Searching for the best lower bound from a fixed number of operators: one Si=N bond and two lone pairs of the molecule CSN=[SiH2] with its S–N–Si–H8 dihedral at 180°

The molecule CH₅NSSi (SMILES CSN=[SiH2]), with its S–N–Si–H8 dihedral at 180°. Bond lengths in Å: N–Si 1.62. We keep 8 electrons in 6 delocalized RHF/6-31G orbitals, named by their main parts, and freeze the other 40. Filled in the mean field: 1 = σ(N–Si) + sp(N), 2 = π(N–Si) + p(S), 3 = σ(N–Si) − sp(N), 4 = π(N–Si) − p(S). Empty: 5 = π*(N–Si), 6 = σ*(N–Si).

Let a_p and b_p remove an up and a down electron from orbital p, and E_pq = a_p†a_q + b_p†b_q. Then H = Σ h_pq E_pq + ½ Σ (pq|rs) (E_pq E_rs − δ_qr E_ps) is defined by these rounded integrals, with h_pq = h_qp and (pq|rs) = (qp|rs) = (rs|pq). Any others are set to zero. That can drop small repulsion integrals, apart from their mean field, which we add to h. With that and the rounding, this H is only a model of the active space. Energies are in millihartree.
h11 = −4112, h22 = −2970, h33 = −3511, h44 = −2479, h55 = −2529, h66 = −2488, h13 = 40, h16 = −549, h24 = −400, h25 = −600, h36 = −170, h45 = −451
(11|11) = 698, (11|22) = 407, (11|33) = 559, (11|44) = 341, (11|55) = 425, (11|66) = 512, (22|22) = 388, (22|33) = 397, (22|44) = 340, (22|55) = 318, (22|66) = 320, (33|33) = 618, (33|44) = 323, (33|55) = 386, (33|66) = 416, (44|44) = 322, (44|55) = 287, (44|66) = 288, (55|55) = 376, (55|66) = 373, (66|66) = 441
(12|12) = 47, (13|13) = 88, (14|14) = 33, (15|15) = 32, (16|16) = 100, (23|23) = 18, (24|24) = 107, (25|25) = 71, (26|26) = 12, (34|34) = 10, (35|35) = 18, (36|36) = 32, (45|45) = 70, (46|46) = 12, (56|56) = 26
(11|13) = 13, (11|16) = 143, (11|24) = 132, (11|25) = 124, (11|36) = 24, (11|45) = 73, (22|13) = −6, (22|16) = 64, (22|24) = 9, (22|25) = 72, (22|36) = 24, (22|45) = 78, (33|13) = −56, (33|16) = 107, (33|24) = 97, (33|25) = 128, (33|36) = 44, (33|45) = 90, (44|13) = 2, (44|16) = 34, (44|24) = −16, (44|25) = 31, (44|36) = 10, (44|45) = 48, (55|13) = 2, (55|16) = 47, (55|24) = 87, (55|25) = 59, (55|36) = 5, (55|45) = 14, (66|13) = 30, (66|16) = 71, (66|24) = 97, (66|25) = 61, (66|36) = 6, (66|45) = 16
(12|14) = 39, (12|15) = 31, (12|23) = −8, (12|26) = 5, (12|34) = −4, (12|35) = −16, (12|46) = 2, (12|56) = 27, (13|16) = −6, (13|24) = −3, (13|25) = −20, (13|45) = −20, (14|15) = 23, (14|23) = −6, (14|26) = 3, (14|34) = −3, (14|35) = −14, (14|56) = 24, (15|23) = −11, (15|26) = 14, (15|34) = −8, (15|35) = −10, (15|46) = 12, (15|56) = 12, (16|24) = 26, (16|25) = 60, (16|36) = 31, (16|45) = 54, (23|34) = 12, (23|35) = 14, (23|46) = −2, (24|25) = 46, (24|45) = −10, (25|36) = 24, (25|45) = 54, (26|34) = −2, (26|35) = 2, (26|46) = 11, (34|35) = 9, (34|46) = −3, (34|56) = 3, (35|46) = 3, (35|56) = −8, (36|45) = 26, (46|56) = −4

E₀ is the lowest energy of this finite-basis H for 8 electrons with total spin 0. ⟨H⟩ is linear in the moments γ_pq = ⟨E_pq⟩ and Γ(pq|rs) = ⟨E_pq E_rs⟩ − δ_qr γ_ps, the spin-free one- and two-electron reduced density matrices (RDMs). As H is real, we can take the state to be real, with γ_pq = γ_qp and Γ(pq|rs) = Γ(rs|pq) = Γ(qp|sr). Minimizing ⟨H⟩ over all values of the moments that meet a chosen set of necessary conditions is a semidefinite program, and gives a lower bound (the variational 2-RDM method, or bootstrap).

Our operators are the excitations E_pq, the triplet excitations M_pq = √6 b_p†a_q, the singlet pairs S_pq = b_q a_p + b_p a_q, the triplet pairs T_pq = √6 a_q a_p, the hole pairs S† and T†, and c_p = √2 a_p and c†. The square roots only clear fractions. Averaging a state over all directions of its spin leaves γ and Γ unchanged, so we always do so, for trial states too. Then γ and Γ determine the averages of our operators' products. Normal ordering gives
⟨E_pq†E_rs⟩ = δ_pr γ_qs + Γ(qp|rs)
⟨M_pq†M_rs⟩ = 3δ_pr γ_qs − Γ(qp|rs) − 2Γ(qs|rp)
⟨S_pq†S_rs⟩ = Γ(pr|qs) + Γ(ps|qr)
For holes, add 2δ_pq w_rs + 2δ_rs w_pq − δ_ps w_rq − δ_rq w_ps to each Γ(pq|rs), where w = δ − γ.

The N-representability conditions that we impose are:
- Sum rules, two for the number of electrons and one for the total spin: Σ γ_pp = 8, Σ_r Γ(pq|rr) = 7γ_pq and Σ_r Γ(pr|rq) = −2γ_pq.
- Box bounds: 0 ≤ γ_pp ≤ 2, 0 ≤ Γ(pp|qq) ≤ 4, and any other γ is within ±1 and Γ within ±2.
- ⟨A†A⟩ ≥ 0 for each single operator A above.
- The square O†O has ⟨O†O⟩ ≥ 0 for every real combination O of the operators in a chosen basis, so that their moment matrix ⟨A†B⟩ is positive semidefinite. It has a block for each type of operator, and the constant 1 counts as type E. Complete blocks give the P (S, T), Q (S†, T†) and G (E, M) conditions.

This H is small enough to diagonalize, so we do that first. To make a trial state, we take the main kets of the exact lowest state, and optimize and round their amplitudes. This trial state, which we don't normalize, gives an upper bound. In its kets, pq creates the singlet pair a_p†b_q† + a_q†b_p†, and pp creates a_p†b_p†.
ψ = 500|11 22 33 44⟩ − 76|11 22 33 55⟩ + 52|11 24 33 55⟩ − 44|11 33 44 55⟩ − 21|22 33 44 66⟩ − 18|11 25 33 44⟩ − 11|11 22 44 66⟩ − 10|11 22 33 45⟩ − 10|16 25 33 44⟩ − 9|11 22 44 55⟩ + 9|13 22 44 66⟩ − 8|11 22 36 45⟩ − 8|11 25 36 44⟩ + 8|14 22 33 56⟩ − 8|16 22 33 45⟩ + 7|12 33 44 56⟩ − 6|22 33 44 55⟩ − 5|11 22 33 66⟩ + 5|11 24 33 66⟩ − 5|11 33 44 66⟩ + 5|22 33 55 66⟩ + 3|11 22 34 56⟩ − 3|13 22 44 55⟩ − 3|24 33 55 66⟩ + 3|33 44 55 66⟩ − 2|13 22 55 66⟩ + 2|13 24 55 66⟩ + 2|16 24 33 55⟩
Its energy is U ≈ −15306.948, and its correlation energy, counted from its first ket, is 51. The orbitals hold 1.99, 1.96, 2.00, 1.93, 0.11 and 0.02 electrons, each rounded separately. By the gap we mean U minus the lower bound, and by a gain or loss a rise or fall of the lower bound. We also solve with complete blocks beforehand, and use that bound and E₀ to judge our progress and decide when to stop.

We start with the operators that come nearest to annihilating ψ, those whose ⟨A†A⟩ in ψ is under 0.2 times its average over all states with this number and spin:
Block E: all but the constant, E11, E22, E33, E44, E51, E52, E53, E54, E61, E62, E63 and E64
Block M: all but M51, M52, M53, M54, M61, M62, M63, M64 and M65
Block S: S15, S16, S25, S26, S35, S36, S45, S46, S55, S56, S66
Block S†: all but S46†, S55†, S56† and S66†
Block T: all but T12, T13, T14, T23, T24 and T34
Block T†: all but T26†, T46† and T56†
Block c: c5, c6
Block c†: all but c5† and c6†
The bound is then −17166.

We may add 10 operators, and want the smallest gap. We first choose them greedily. At each step we look for single operators or small groups that would rule out the current minimizer, and shortlist them, mainly by cheap estimates that use ψ. We try each candidate by solving again, and keep the one that raises the bound most per operator. Those that we show or work through are picked afterwards: the winner, and a sample that favours large gains and violations. Choices are made before rounding, and ties or very near ties are broken arbitrarily. Gains, losses and computed bounds follow from the rounded gaps, so a very small gain or loss shows as zero. Moments, matrix entries, weights and other diagnostics are each rounded from unrounded values, so they can disagree in the last digits, or show as zero when small. Numbers are computed in floating point unless they are called proved. Proved bounds are rounded outwards, and the windows between them come from the printed numbers, as do percentages. By the minimizer we mean the optimal moments, taken near their analytic centre if they aren't unique.

The dual solution is a certificate: it writes ⟨H⟩ as the bound plus nonnegative terms, such as weighted squares. A term's slack is its value in ψ, so the slacks add up to the gap and show where the bound, or ψ, falls short. In a tight certificate, an operator's square can therefore have a large weight only if the operator nearly annihilates ψ. A certificate's split into squares isn't unique, so squares that we quote in different places can come from different splits. In tables, O combines the new operators, and perhaps some already in the basis, so that its square has a negative average at the minimizer.

Step 1. The gap is 1859. We try 31 candidates, and show 9.
Slack in each block or other part of the certificate, leaving out any that rounds to zero: box bounds 1817, single operators 12, E 15, M 5, S 2, S† 6, T 1, T† 1.
The off-diagonal moments that lower the minimizer's energy most, relative to ψ, are γ16 = 1 (0.01 in ψ; coefficient −1098 in ⟨H⟩, counting every term with this moment), Γ(25|33) = −2 (−0.11 in ψ; coefficient 256 in ⟨H⟩) and Γ(11|25) = −2 (−0.11 in ψ; coefficient 248 in ⟨H⟩).
add | O | ⟨O†O⟩ | in ψ | gain
E52 | E16 + E25 + E52 | −6.0 | 1.5 | 644
E52, E54, E61 | E16 + E25 + 0.7 E52 + 0.7 E54 + 0.7 E61 | −14 | 2.0 | 1409
E61 | E16 + E25 + E61 | −6.0 | 1.7 | 702
M51 | M15 + M26 − M51 | −18 | 5.2 | 485
M52 | M16 + M25 − M52 | −18 | 4.7 | 421
M53 | M15 − M26 + M53 | −18 | 5.4 | 213
M61 | M16 + M25 − M61 | −18 | 5.4 | 467
S12 | S56 + 0.8 S12 | −5.1 | 1.1 | 118
S22, S24, S44 | S55 + 0.5 S24 + 0.4 S22 + 0.4 S44 | −8.6 | 0.77 | 555
We keep E61, which moves an electron from σ(N–Si) + sp(N) to σ*(N–Si). The new certificate has E61 in the square of E25 + 0.9 E45 + 0.83 E16 + 0.68 E61 + …, with weight 88, and its cross terms with E61 supply all of the coefficient 100 of Γ(16|16) in ⟨H⟩.

Step 2. The gap is 1157. We try 30 candidates, and show 12.
(a) The minimizer has Γ(36|36) = −2 (−0.04 in ψ; coefficient 32 in ⟨H⟩), γ33 = 2.00, γ66 = 0.00 and Γ(36|63) = 0.00. For O = E36 + 0.6 E63,
⟨O†O⟩ = [γ66 + Γ(36|63)] + 0.36[γ33 + Γ(36|63)] + 1.2Γ(36|36) = 0.00 + 0.72 − 2.40 = −1.68, against 0.67 in ψ.
Adding E63 would constrain Γ(36|45), Γ(25|36) and Γ(36|36), whose box-bound terms have slack 100 + 93 + 63 = 256. It gains 249.
(b) The minimizer has Γ(36|45) = −2 (−0.07 in ψ; coefficient 52 in ⟨H⟩), Γ(25|45) = −2 (−0.20 in ψ; coefficient 108 in ⟨H⟩), γ44 = 1.85, γ55 = 0.23, Γ(25|52) = −0.07, Γ(25|63) = 0.03 and Γ(45|54) = 0.06. For O = E36 + E54 + 0.9 E25,
⟨O†O⟩ = [γ66 + Γ(36|63)] + [γ44 + Γ(45|54)] + 0.81[γ55 + Γ(25|52)] + 2Γ(36|45) + 1.8Γ(25|63) + 1.8Γ(25|45) = 0.00 + 1.91 + 0.13 − 4.00 + 0.05 − 3.60 = −5.51, against 1.5 in ψ.
Adding E54 would constrain Γ(25|45), Γ(45|45) and Γ(36|45), whose box-bound terms have slack 195 + 120 + 100 = 415. It gains 452.
(c) The minimizer has Γ(15|35) = 2 (0.01 in ψ; coefficient −20 in ⟨H⟩) and Γ(35|35) = −2 (−0.03 in ψ; coefficient 18 in ⟨H⟩). For A = S55†, B = S13† and C = S33†,
⟨A†A⟩ = 4 − 4γ55 + 2Γ(55|55) = 3.09
⟨A†B⟩ = 2Γ(15|35) = 4, ⟨B†B⟩ = 2 − γ11 − γ33 + Γ(11|33) + Γ(13|31) = 0.00
⟨A†C⟩ = 2Γ(35|35) = −4, ⟨B†C⟩ = −2γ13 + 2Γ(13|33) = 0.00, ⟨C†C⟩ = 4 − 4γ33 + 2Γ(33|33) = 0.00
So O = A − 0.9B + 0.9C has ⟨O†O⟩ = −11, against 3.6 in ψ.
Adding S55† would constrain Γ(25|45), Γ(25|25), Γ(45|45), Γ(15|15) and 2 more, whose box-bound terms have slack 195 + 130 + 120 + 63 + 75 = 583. It gains 568.
Gains from other candidates: E52 → 439; M53 → 209; M54 → 360; M61 → 98; M62 → 193; M63 → 92; S11 → 55; S24 → 220; T12 and T14 → 59.
We keep S55†, which puts a singlet pair into π*(N–Si).

Step 3. The gap is 589. We try 29 candidates, and show 9.
(a) The minimizer has Γ(36|45) = −2 (−0.07 in ψ; coefficient 52 in ⟨H⟩), γ44 = 1.68, γ66 = 0.00, Γ(36|63) = 0.00 and Γ(45|54) = −0.17. For O = E36 + 0.7 E54,
⟨O†O⟩ = [γ66 + Γ(36|63)] + 0.49[γ44 + Γ(45|54)] + 1.4Γ(36|45) = 0.00 + 0.74 − 2.80 = −2.06, against 0.83 in ψ.
Adding E54 would constrain Γ(36|45), whose box-bound term has slack 100. It gains 164.
(b) The minimizer has Γ(26|46) = −2 (−0.02 in ψ; coefficient 22 in ⟨H⟩) and Γ(36|45) = −2 (−0.07 in ψ; coefficient 52 in ⟨H⟩). For A = M64, B = M26 and C = M35,
⟨A†A⟩ = 3γ44 − 2Γ(44|66) − Γ(46|64) = 5.02
⟨A†B⟩ = −3Γ(26|46) = 6, ⟨B†B⟩ = 3γ66 − 2Γ(22|66) − Γ(26|62) = 0.00
⟨A†C⟩ = −Γ(35|46) − 2Γ(36|45) = 6, ⟨B†C⟩ = −2Γ(23|56) − Γ(26|53) = 0.00, ⟨C†C⟩ = 3γ55 − 2Γ(33|55) − Γ(35|53) = 0.00
So O = A − 0.9B − 0.9C has ⟨O†O⟩ = −17, against 5.4 in ψ.
Adding M64 would constrain Γ(36|45), Γ(15|46), Γ(26|46), Γ(46|46) and Γ(35|46), whose box-bound terms have slack 100 + 48 + 44 + 24 + 12 = 228. It gains 209.
Gains from other candidates: E52 → 144; E62 and E64 → 213; E63 → 248; M62 → 202; S24, S33 and S44 → 129; S56† → 175; S66† → 153.
We keep E63, which moves an electron from σ(N–Si) − sp(N) to σ*(N–Si). The new certificate has E63 in the square of E45 + 0.92 E25 + 0.69 E61 + 0.32 E63 + …, with weight 80, and its cross terms with E63 supply all of the coefficient 48 of Γ(25|36) in ⟨H⟩.

Step 4. The gap is 341. We try 29 candidates, and show 7.
Slack by part: box bounds 216, E 91, M 2, S† 30, T† 2.
Terms with most slack, taking at most one from each block: the square of E25 + 0.94 E45 + 0.77 E16 + 0.7 E61 + … with weight 84 has 85; 28(2 + Γ(15|26)) has 56.
Off the diagonal, the energy is lowered most by Γ(11|24) = −0.54 (−0.10 in ψ; coefficient 264 in ⟨H⟩), Γ(24|33) = −0.54 (−0.10 in ψ; coefficient 194 in ⟨H⟩), Γ(24|55) = −0.52 (−0.10 in ψ; coefficient 174 in ⟨H⟩) and Γ(16|45) = −0.77 (−0.09 in ψ; coefficient 108 in ⟨H⟩).
The minimizer has Γ(26|35) = −2 (0.03 in ψ; coefficient 4 in ⟨H⟩), γ33 = 2.00, γ55 = 0.57, Γ(22|55) = 0.73, Γ(25|36) = −0.24, Γ(25|52) = −0.34, Γ(33|66) = 0.01 and Γ(36|63) = 0.00. For O = M25 − 0.5 M63,
⟨O†O⟩ = [3γ55 − 2Γ(22|55) − Γ(25|52)] + 0.25[3γ33 − 2Γ(33|66) − Γ(36|63)] + [Γ(25|36) + 2Γ(26|35)] = 0.59 + 1.50 − 4.24 = −2.15, against 1.6 in ψ.
Adding M63 would constrain Γ(35|46) and Γ(26|35), whose box-bound terms have slack 12 + 8 = 20. It gains 16.
Other candidates:
add | O | ⟨O†O⟩ | in ψ | gain
E64 | E64 + 0.9 E15 + 0.9 E26 | −5.6 | 1.9 | 125
M62 | M26 + M46 − M62 | −19 | 5.7 | 155
M62, M64 | M26 − 0.6 M64 − 0.5 M62 | −11 | 3.3 | 270
S22, S24, S44 | S66 + 0.6 S24 + 0.5 S44 + 0.4 S22 | −10 | 2.1 | 92
S23 | S56 + 0.7 S23 | −2.3 | 0.93 | 8
S56† | S56† + 0.9 S14† + 0.8 S12† | −7.7 | 1.6 | 157
We keep S56†, which puts a singlet pair into π*(N–Si) and σ*(N–Si). To see why S12† and S56† go together, note that S12†|12 33 44 56⟩ = −2 S56†|11 22 33 44⟩ and S12†|16 25 33 44⟩ = S56†|11 22 33 44⟩. In ψ, |12 33 44 56⟩, |16 25 33 44⟩ and |11 22 33 44⟩ have amplitudes 7, −10 and 500, so they cancel in S12† + 0.048 S56†. Its square averages to 0.00012 in ψ, against 0.0045 for S12† alone. The new certificate has S56† in the square of S12† + 0.86 S14† + 0.21 S34† + 0.1 S56† + …, with weight 138, and its cross terms with S56† supply all of the coefficient 28 of Γ(15|26) in ⟨H⟩.

Step 5. The gap is 184.3. We try 29 candidates.
Slack by part: box bounds 91, E 68, M 2, S† 22, T† 1.
Off the diagonal, the energy is lowered most by Γ(11|24) = −0.43 (−0.10 in ψ; coefficient 264 in ⟨H⟩), Γ(24|33) = −0.43 (−0.10 in ψ; coefficient 194 in ⟨H⟩), Γ(16|45) = −0.66 (−0.09 in ψ; coefficient 108 in ⟨H⟩) and Γ(24|55) = −0.42 (−0.10 in ψ; coefficient 174 in ⟨H⟩).
As a check, we then solve for each operator not yet in block E, with these gains: the constant → 2.4; E11 → 2.4; E22 → 2.5; E33 → 2.4; E44 → 2.1; E51 → 20.9; E52 → 41.3; E53 → 4.8; E54 → 53.4; E62 → 78.5; E64 → 83.7.
And for each not yet in block M: M51 → 12.5; M52 → 2.9; M53 → 1.7; M54 → 5.4; M61 → 1.6; M62 → 73.7; M63 → 0.4; M64 → 79.6; M65 → 0.0.
And for each not yet in block S: S11 → 0.3; S12 → 0.0; S13 → 0.0; S14 → 0.0; S22 → 23.2; S23 → 0.0; S24 → 43.1; S33 → 0.1; S34 → 0.0; S44 → 23.5.
And for each not yet in block S†: S46† → 0.1; S66† → 92.6.
And for each not yet in block T: T12 → 9.3; T13 → 0.0; T14 → 11.9; T23 → 1.1; T24 → 0.0; T34 → 2.5.
And for each not yet in block T†: T26† → 0.0; T46† → 0.0; T56† → 36.7.
The best of these is also the best of our candidates. We keep S66†, which puts a singlet pair into σ*(N–Si). Note that S11†|22 33 44 66⟩ = S66†|11 22 33 44⟩. These kets have amplitudes −21 and 500 in ψ, so they cancel in S11† + 0.042 S66†. Its square averages to 0.00065 in ψ, against 0.0079 for S11† alone. The new certificate has S66† in the square of S11† + 0.58 S24† + 0.32 S55† + 0.09 S66† + …, with weight 110, and its cross terms with S66† supply all of the coefficient 22 of Γ(26|46) in ⟨H⟩.

Steps 6 to 10, showing only what we keep:
step | gap | add | O | ⟨O†O⟩ | in ψ | gain
6 | 91.7 | E54 | E16 + 0.4 E54 | −0.29 | 0.24 | 56.0
7 | 35.7 | E52 | E16 + 0.3 E52 | −0.12 | 0.12 | 28.3
8 | 7.35 | E33 | E25 + 0.9 E16 + 0.2 E52 + 0.15 E54 + 0.1 E33 + 0.1 E61 | −0.017 | 0.033 | 2.44
9 | 4.91 | E64 | E26 + 0.9 E46 + 0.1 E64 | −0.0059 | 0.016 | 0.47
10 | 4.44 | E62 | E26 + E46 + 0.06 E64 + 0.05 E62 | −0.0029 | 0.0071 | 0.24

With 10 operators added, the bound is −15311.15 and the gap is 4.20.

Later choices can make earlier ones redundant, so we next try swaps. We take out each of the added operators in turn, try up to 20 likely others in its place, and list the best of them. For up to seven rounds we make the best swap, unless it gains very little. After the first round, a table may show only the best swap and a random sample of the others.

Swap 1. The gap is 4.20.
take out | gap without it | put in | gap then
E33 | 7.17 | E22 | 4.21
E52 | 26.70 | T56† | 24.58
E54 | 35.2 | T56† | 31.6
E61 | 12.87 | M61 | 12.61
E62 | 4.44 | E44 | 4.24
E63 | 7.92 | E53 | 7.57
E64 | 4.68 | E44 | 4.44
S55† | 156.5 | M51 | 55.1
S56† | 10.65 | M51 | 8.85
S66† | 12.03 | M61 | 8.86
These swaps would gain very little, if anything, so we stop.

A greedy search favours the blocks that it has already opened. So for each block that lacks more than 6 operators at the start, we also try filling it first, and using the others only once it stops gaining. In both stages we undo any last steps that gain little per operator. These are the operators picked, with the gap after each:
Block E first: E61 → 1157; E54 → 705; E52 → 450; E51 → 250.1; E64 → 171.8; E63 → 104.2; E53 → 60.7; E62 → 36.1; E33 → 33.0; E44 → 31.5.
Block M first: M51 → 1374; M61 → 981; M54 → 644; M53 → 463; M52 → 283.6; M64 → 204.3; M63 → 136.5; M62 → 85.0; M65 → 83.5; E54 → 63.5.
Block S first: S24 → 1609; S11 → 1364; S13 → 1201; S22 and S44 → 898; S12 → 792; S33 → 694; S14 → 600; S34 → 576; S23 → 560.
We also try a beam search, with a tighter shortlist. It extends each basis by only its most promising candidates, and keeps the best four such bases of each size, counting those with equal gaps as one. It ends with the same operators as the greedy search.

We can also work downwards, by completing blocks and then repeatedly dropping the new operators that the certificate needs least, until few enough are left:
blocks completed | new operators | gap with them all | left after pruning | gap
all | 51 | 1.873 | 1, E52, E54, E61, E63, S24, S44, S55†, S56†, S66† | 4.40
We also try completing block E, but even that doesn't beat the greedy choice, so we don't prune it.

The greedy choice is still the best that we kept, with a gap of 4.20.

Completing every block, which gives all of P, Q and G, would leave a gap of 1.873. Adding the T1 and T2 conditions as well, ⟨O†O + OO†⟩ ≥ 0 for every cubic O, would leave 0.479.

The sum-of-squares certificate for the conditions that we chose, rounded to rational numbers and verified in exact arithmetic, proves E₀ ≥ −15311.15. These are some of its main squares:
weight | operator | slack
346 | E16 + 0.29 E25 + 0.2 E36 + 0.12 E31 + … | 0.44
160 | S11† + 0.27 S16† + 0.22 S33† − 0.11 S36† + … | 0.34
156 | S24† + 0.31 S25† − 0.31 S44† − 0.2 S22† + … | 0.04
62 | E25 + 0.95 E45 − 0.37 E66 + 0.37 E24 + … | 0.46
46 | S44† + 0.34 S45† − 0.21 S25† + 0.16 S55† + … | 0.07
29 | M21 + 0.69 M56 − 0.58 M41 − 0.57 M46 + … | 0.22
Since E16 puts an electron into the nearly full σ(N–Si) + sp(N), it nearly annihilates ψ, and its square averages to only 0.014 there.
Since S11† puts an electron into the nearly full σ(N–Si) + sp(N), it nearly annihilates ψ, and its square averages to only 0.0079 there.
The operator S24† − 0.8 S44† puts an electron into the combination of orbitals φ2 − 0.8φ4 (where φ_p is orbital p), which already holds 2.00 electrons. So its square averages to only 0.0013 in ψ, against 0.041 for S24† alone.

With the trial state, we have proved −15311.15 ≤ E₀ ≤ −15306.94, a window of 4.21, or 8.3% of ψ's correlation energy. Our earlier diagonalization gave E₀ ≈ −15307.41, so the lower bound is off by 3.74 and the upper by 0.47.